A quantum Hall bilayer at total filling 1 of a Landau level that is 90% n = 1 and 10% n = 0, with softened Coulomb repulsion

Spin-polarized electrons, half in each of two infinite planes, are confined to a Landau level that is 90% n = 1 and 10% n = 0, at total filling ν = 1, with no tunnelling. Lengths are in magnetic lengths ℓ, and energies in e²/ℓ. The Coulomb law is softened over a length 1.5. The pair potential is v(r) = 1/√(r² + 2.25), with transform v̂(k) = 2π exp(−1.5k)/k. The level's form factor is F = 1 − (9/20)x, with x = k². Between the layers it is v_o = v(√(r² + d²)), for separations d = 0.2, 0.8 and 3. We bound ε, the least interaction energy per particle less the uniform mean field, in this projected model.

Bounds are rounded outwards: lower ones and their terms down, and upper ones (the trial states' energies) up. Gaps and percentages come from the printed numbers.

A particle has on average aₘ ≥ 0 partners of relative angular momentum m in its own layer, and bₘ ≥ 0 in the other. The guiding centres Rⱼ have three nonnegative structure factors s = ⟨|Σⱼσⱼ exp(ik·Rⱼ)|²⟩/N, averaged over angles. In s₊, σ = 1 and the mean density's peak is removed; in s₋, σ = ±1 by layer; and in sₓ, σ flips the layer. With [f] = ∫s f exp(−x/2) dx, x = k² and Laguerre's Lₘ(x),

aₘ = 1 − 2(−1)ᵐ + ([Lₘ]₊ + [Lₘ]₋)/2, bₘ = 1 + ([Lₘ]₊ − [Lₘ]₋)/2, [Lₘ]ₓ = (−1)ᵐ(2 − bₘ).

The last relation holds because swapping a pair's labels is, by the statistics, swapping its positions. Likewise aₘ = 0 for even m. With U_± = F²(v̂ ± v̂_o)/(8π), ε = ε₀ + ([U₊]₊ + [U₋]₋)/2, where ε₀ = −½∫(U₊ + U₋) exp(−x/2) dx = −0.203565, rounded down. Since s ≥ 0, any W ≤ U has [W] ≤ [U], and any Y ≥ 0 has [Y] ≥ 0. A certificate is a W whose moment the constraints bound from below. Interval arithmetic proves each inequality for all x > 0.

d = 0.2. No short certificate was found that gains much.

d = 0.8.
W₊ = 0.000328L₀ − 0.0000005L₁ + 0.000336L₂ − 0.0000005L₃ − 0.000086L₄ + 0.0000565L₅ + 0.0000005L₇ = 0.000634 − 0.000612x + 0.000394x²/2 − 0.000238x³/6 + 0.000214x⁴/24 − 0.000067x⁵/120 + 0.0000035x⁶/720 − 0.0000005x⁷/5040 ≤ U₊
W₋ = 0.000329L₀ + 0.0000005L₁ + 0.000201L₂ + 0.0000005L₃ − 0.000085L₄ − 0.0000565L₅ − 0.000037L₆ + 0.0000005L₇ = 0.000353 + 0.000437x − 0.001417x²/2 + 0.001627x³/6 − 0.000905x⁴/24 + 0.000268x⁵/120 − 0.0000335x⁶/720 − 0.0000005x⁷/5040 ≤ U₋
Y = 0.000001L₀ − 0.000001L₁ + 0.000001L₂ − 0.000001L₃ + 0.000001L₄ = 0.000001 − 0.000002x + 0.000004x²/2 − 0.000003x³/6 + 0.000001x⁴/24 ≥ 0

x | 0.5 | 0.8 | 2.2 | 4 | 5.5 | 8.6 | 11 | 13.9
U₊ | 0.1373 | 0.0550 | 3×10⁻⁶ | 0.0067 | 0.0112 | 0.0134 | 0.0123 | 0.0102
W₊ | 0.0004 | 0.0003 | −7×10⁻⁷ | 0.0005 | 0.0021 | 0.0088 | 0.0122 | −0.0081
U₋ | 0.0097 | 0.0049 | 5×10⁻⁷ | 0.0013 | 0.0026 | 0.0038 | 0.0039 | 0.0036
W₋ | 0.0004 | 0.0004 | −9×10⁻⁷ | 0.0006 | 0.0019 | 0.0038 | 0.0036 | 0.0035
Y | 4×10⁻⁷ | 4×10⁻⁷ | 2×10⁻⁶ | 4×10⁻⁶ | 5×10⁻⁶ | 0.00004 | 0.0002 | 0.0006

So [W₊]₊ + [W₋]₋ − [Y]ₓ = 0.00196 − 0.001268ν + 0.000136b₂ + 0.000113b₅ + 0.000037b₆ + 0.000001a₇, and ε ≥ −0.20357 + 0.00034 = −0.20323.

d = 3.
W₊ = 0.000374L₀ + 0.0003045L₂ − 0.0000005L₃ − 0.000131L₄ + 0.0000005L₅ + 0.000002L₆ + 0.000001L₇ = 0.0005505 − 0.000105x − 0.000427x²/2 + 0.0004445x³/6 − 0.0000635x⁴/24 − 0.0000335x⁵/120 + 0.000009x⁶/720 − 0.000001x⁷/5040 ≤ U₊
W₋ = 0.000376L₀ + 0.0003055L₂ + 0.0000005L₃ − 0.00013L₄ − 0.0000005L₅ + 0.000002L₆ + 0.000001L₇ = 0.0005545 − 0.000109x − 0.000427x²/2 + 0.0004495x³/6 − 0.0000675x⁴/24 − 0.0000325x⁵/120 + 0.000009x⁶/720 − 0.000001x⁷/5040 ≤ U₋
Y = 0.000002L₀ + 0.000001L₂ − 0.000001L₃ + 0.000001L₄ = 0.000003 − 0.000003x + 0.000004x²/2 − 0.000003x³/6 + 0.000001x⁴/24 ≥ 0

x | 0.5 | 1 | 1.8 | 2.2 | 4 | 5.6 | 7 | 9.8
U₊ | 0.09334 | 0.01952 | 0.00097 | 2×10⁻⁶ | 0.00408 | 0.00710 | 0.00832 | 0.00851
W₊ | 0.00045 | 0.00030 | 0.00007 | −4×10⁻¹⁰ | 0.00054 | 0.00249 | 0.00503 | 0.00846
U₋ | 0.05371 | 0.01423 | 0.00082 | 2×10⁻⁶ | 0.00389 | 0.00693 | 0.00819 | 0.00846
W₋ | 0.00046 | 0.00030 | 0.00007 | 6×10⁻⁷ | 0.00055 | 0.00250 | 0.00503 | 0.00842
Y | 2×10⁻⁶ | 2×10⁻⁶ | 2×10⁻⁶ | 2×10⁻⁶ | 2×10⁻⁶ | 2×10⁻⁶ | 0.00001 | 0.00008

So [W₊]₊ + [W₋]₋ − [Y]ₓ = 0.002192 − 0.001101ν + 0.000001b₅ + 0.000002a₇, and ε ≥ −0.20357 + 0.00054 = −0.20303.

Upper bounds come from Hartree–Fock states. In a coherent one every electron is in the layers' even superposition, and in a staggered one each layer has its own shifted copy of the pattern.

State | d = 0.2 | d = 0.8 | d = 3
coherent uniform occupation | −0.20312 | −0.1972 | −0.1641
staggered stripes | −0.19672 (period 15.1) | −0.1886 (period 7) | −0.1857 (period 5.2)
staggered triangular Wigner crystal | −0.18832 | −0.1882 | −0.1881
staggered square Wigner crystal | −0.18861 | −0.1885 | −0.1884
staggered square crystal of 2-particle bubbles | −0.18982 | −0.1896 | −0.1891

Optimized lower bounds follow, first from the pair constraints up to a given m, and last with one group of them left out.

Constraints | d = 0.2 | d = 0.8 | d = 3 | Time
s ≥ 0 alone | −0.20357 | −0.2036 | −0.2036 | –
m ≤ 1 | −0.20357 | −0.2036 | −0.2036 | 0.06 s
m ≤ 3 | −0.20355 | −0.2034 | −0.2031 | 0.08 s
m ≤ 5 | −0.20355 | −0.2034 | −0.2031 | 0.1 s
m ≤ 7 | −0.20354 | −0.2033 | −0.2031 | 0.2 s
m ≤ 11 | −0.20354 | −0.2033 | −0.2030 | 0.3 s
m ≤ 15 | −0.20354 | −0.2033 | −0.2029 | 0.5 s
m ≤ 19 | −0.20353 | −0.2033 | −0.2029 | 0.6 s
m ≤ 19 without the statistics' zeros | −0.20354 | −0.2033 | −0.2031 | –
m ≤ 18 without aₘ ≥ 0 | −0.20354 | −0.2033 | −0.2029 | –
m ≤ 19 without bₘ ≥ 0 | −0.20354 | −0.2033 | −0.2029 | –
m ≤ 19 without sₓ ≥ 0 | −0.20354 | −0.2033 | −0.2029 | –

With gaps relative to the best trial energy:
At d = 0.2, −0.20353 ≤ ε ≤ −0.20312 (0.20%).
At d = 0.8, −0.20323 ≤ ε ≤ −0.1972 (3.1%).
At d = 3, −0.2029 ≤ ε ≤ −0.1891 (7.3%), so the coherent uniform state (Halperin's 111) isn't the ground state.

The first amplitudes at the relaxations' optima are uncertified, and 0 means under 0.0005.

m | 0 | 1 | 2 | 3 | 4 | 5 | 6 | 7
pseudopotential Vₘ in a layer | 0.375 | 0.324 | 0.287 | 0.256 | 0.231 | 0.211 | 0.195 | 0.182
d = 0.2, Vₘ across | 0.374 | 0.323 | 0.287 | 0.256 | 0.231 | 0.211 | 0.195 | 0.182
d = 0.2, aₘ | 0 | 1.19 | 0 | 1.00 | 0 | 3.87 | 0 | 2.99
d = 0.2, bₘ | 0 | 2.81 | 0 | 3.00 | 0.001 | 0.13 | 0.03 | 0.90
d = 0.8, Vₘ across | 0.355 | 0.310 | 0.276 | 0.248 | 0.225 | 0.207 | 0.192 | 0.180
d = 0.8, aₘ | 0 | 1.28 | 0 | 0.58 | 0 | 4.53 | 0 | 3.01
d = 0.8, bₘ | 0.30 | 2.30 | 0 | 2.86 | 0.53 | 0 | 0 | 0.61
d = 3, Vₘ across | 0.240 | 0.222 | 0.206 | 0.193 | 0.182 | 0.172 | 0.164 | 0.156
d = 3, aₘ | 0 | 1.30 | 0 | 0.41 | 0 | 5.08 | 0 | 1.86
d = 3, bₘ | 0.62 | 1.81 | 0.13 | 2.06 | 1.37 | 0 | 0 | 0.86